Densest packings on the square bilayer that avoid given separations

The infinite square bilayer consists of the integer points (x, y, z) with z = 0 or 1, with metric R² = x² + y² + z². Each site has an occupation n = 0 or 1. Pairs fall into symmetry classes, and no two particles may form a pair of an excluded class.

class | R² | example | pairs per site
2′ | 2 | (0,0,0) to (1,1,0), Δz = 0 | 2
4 | 4 | (0,0,0) to (2,0,0) | 2
5′ | 5 | (0,0,0) to (2,0,1), Δz = ±1 | 2
6 | 6 | (0,0,0) to (2,1,1) | 4

Bound the greatest density θ of this hard-core gas, over all configurations, when the excluded classes are {2′}, {2′, 4}, {2′, 4, 5′} or {2′, 4, 5′, 6}.

An inequality that holds in every state of a small cluster can be averaged over all the cluster's symmetry images. That makes it a linear constraint on θ = ⟨n⟩ in any configuration, periodic or not. Below, a, b, c, … are the values on a cluster's sites, in order, and brackets give the classes of their pairs.

Excluding {2′}.
On the pair a (0,0,0), b (1,1,0) [excluded], ⟨(1−a)(1−b)⟩ = 1 − 2θ ≥ 0. Hence θ ≤ 1/2.
With particles only where y ≡ 0 mod 2 (4-site cell), θ = 1/2 is attained.

Excluding {2′, 4}.
On the right triangle a (0,0,0), b (2,0,0), c (1,1,0) [all pairs excluded], only one particle fits, so 1 − 3θ ≥ 0. Hence θ ≤ 1/3.
On the square a (0,−1,0), b (−1,0,0), c (1,0,0), d (0,1,0) [all pairs excluded], only one particle fits, so 1 − 4θ ≥ 0. Hence θ ≤ 1/4.
With particles only at (0,0,0), (0,1,0), (0,0,1), (0,3,1), with periods (2,2,0), (2,−2,0) (16-site cell), θ = 1/4 is attained.

Excluding {2′, 4, 5′}. The bound θ ≤ 1/4 still holds.
With particles only at (0,0,0), (1,2,0), (1,1,1), (0,3,1), with periods (2,2,0), (2,−2,0) (16-site cell), θ = 1/4 is attained.

Excluding {2′, 4, 5′, 6}.
On a (1,−1,0), b (0,0,0), c (2,0,0), d (−1,1,0), e (1,1,0), f (0,2,0), g (0,−1,1), k (−1,0,1), l (1,0,1), m (0,1,1), add these lines, whose means follow the arrows:
  −(l + m) − 4(a + d + e + g + k) → −22θ
  4(ag + dk) + al + dm + el + em − 3(bl + bm + cl + fm) → 0, in a further class 2, with R² = 2
  4ad − 4cf → 0, in a further class 7, with R² = 8
Over 31 allowed states the least sum is −4, so 2 − 11θ ≥ 0. Hence θ ≤ 2/11.
With particles only where 3x − y ≡ 0, 3 mod 11 (22-site cell), θ = 2/11 is attained.

excluded classes | sites in the largest cluster that the bound uses | upper bound | packing's density | gap relative to that density
{2′} | 2 | 1/2 | 1/2 | 0
{2′, 4} | 4 | 1/4 | 1/4 | 0
{2′, 4, 5′} | 4 | 1/4 | 1/4 | 0
{2′, 4, 5′, 6} | 10 | 2/11 | 2/11 | 0